One electron on the bare nuclei of CHCl₂NO (SMILES O=NC(Cl)Cl)

The 6 nuclei of CHCl₂NO are fixed by this idealized Z-matrix, in bohr and degrees:
O1
N2 O1 2.35
C3 N2 2.8 O1 112
Cl4 C3 3.35 N2 110 O1 −120
Cl5 C3 3.35 N2 110 O1 120
H6 C3 2.05 N2 110 O1 0
One nonrelativistic electron in ℝ³ has H = −½Δ − Σ Zᵢ/rᵢ in atomic units. We enclose the deepest levels of this ion, CHCl₂NO⁵⁵⁺.

Bounds are rounded outwards (lower ones down, upper ones up). Percentages come from the printed numbers.

Near a nucleus Z, the other 5 attract by Φ + U₁ + U₂ + …, where the multipole Uₗ has the angular mean square (Mₗrˡ)²/(2l+1), so M₁ is the field. Its 1s level should be near e = −Z²/2 − Φ. Distances are shown rounded, but all sums use them unrounded.
Cl4 and Cl5: Φ = 8/6.69 + 7/5.05 + 6/3.35 + 17/5.45 + 1/4.46 ≈ 7.715, so e ≈ −152.215. The fields at Cl4, 0.57 from Cl5, 0.53 from C3, 0.27 from N2, 0.18 from O1 and 1 more, combine to M₁ = 1.45; M₂ = 0.275 and M₃ = 0.057.

Cutting space into disjoint balls and their exterior, with Neumann conditions, lowers every level. For a nucleus alone in a ball of radius d, the slopes of hydrogen's regular s and p solutions at Zd give floors, in units of Z²: Cl (d = 0.9) has its first two levels above −0.501×289 and −0.126×289; O (d = 0.6) has no level under −0.509×64; N (d = 0.7) has no level under −0.508×49; C (d = 0.7) has no level under −0.522×36; H (d = 0.5) has no level under −3.056. In Cl4's ball the others attract by at most Σ Z/(distance − 0.9) ≈ 8/5.79 + 7/4.15 + 6/2.45 + 17/4.55 + 1/3.56, which rounds up to 9.6. The exterior's potential is harmonic, so it is lowest on some ball's surface. For each ball, here are that attraction, the floors under its first two levels, and the floor under the potential on its surface.
ball | others | first | second | surface
O1 | 11.5 | −44.1 | – | −24.9
N2 | 15.9 | −40.8 | – | −25.9
C3 | 19.2 | −38.0 | – | −27.8
Cl4, Cl5 | 9.6 | −154.4 | −46.1 | −28.5
H6 | 16.6 | −19.7 | – | −18.6
So at most 2 levels lie under ρ = −46.1, set by Cl4's second level, and the ground energy is at least −154.4, against −1568 for the united atom. The balls tried give no ρ a full hartree above the 1s levels of C, N and O, so those aren't enclosed.

With that count, Temple's lower bound lies about σ²/(−46.1 − e) under the energy of a trial function with variance σ². A plain 1s has σ² ≈ M₁²/Z² + 9M₂²/2Z⁴ + 45M₃²/Z⁶. The factor 1 + Σ Uₗ(1/(lZ²) + r/((l+1)Z)), over l ≤ L, cancels those multipoles and gains about 9M₁²/4Z⁴ + 15M₂²/2Z⁶ + 525M₃²/8Z⁸.
Cl4 and Cl5: σ² ≈ 1.45²/289 + 0.275²/18560 + 0.057²/536390 ≈ 0.0073, and with every remainder bounded it is at most 0.0073, costing 0.0073/106 = 6.9×10⁻⁵. Polarizing gains 5.7×10⁻⁵ + 2.3×10⁻⁸ + 3.1×10⁻¹¹, and leaves σ² ≤ 4.5×10⁻⁶, 3.0×10⁻⁸, 2.3×10⁻⁸ for L = 1, 2, 3.

Lehmann's method treats the 2 functions together: if (H−λ)(H−ρ) is negative on the span of m of them, m levels lie between λ and ρ. Terms between sites are bounded by Cauchy–Schwarz. This and Ritz's upper bounds take 0.1 s of interval arithmetic. The table has each level's enclosure without polarization, its widths before rounding as L grows, and the best enclosure.
level | near | L=0 | widths at L=1, 2, 3 | best | width/Φ
1 | Cl4/Cl5 | [−152.215160, −152.215091] | 4×10⁻⁸, 3×10⁻¹⁰, 2×10⁻¹⁰ | [−152.215147705, −152.215147704] | 1×10⁻⁸%
2 | Cl4/Cl5 | [−152.215160, −152.215091] | 4×10⁻⁸, 3×10⁻¹⁰, 2×10⁻¹⁰ | [−152.215147705, −152.215147704] | 1×10⁻⁸%

Cl4 and Cl5, 5.45 apart, have an element of H − e of at most 7×10⁻¹⁷ between their functions. Levels 1 and 2 aren't resolved, and differ by at most 1.0×10⁻⁹. The balls' −154.4 was 1.4% too low.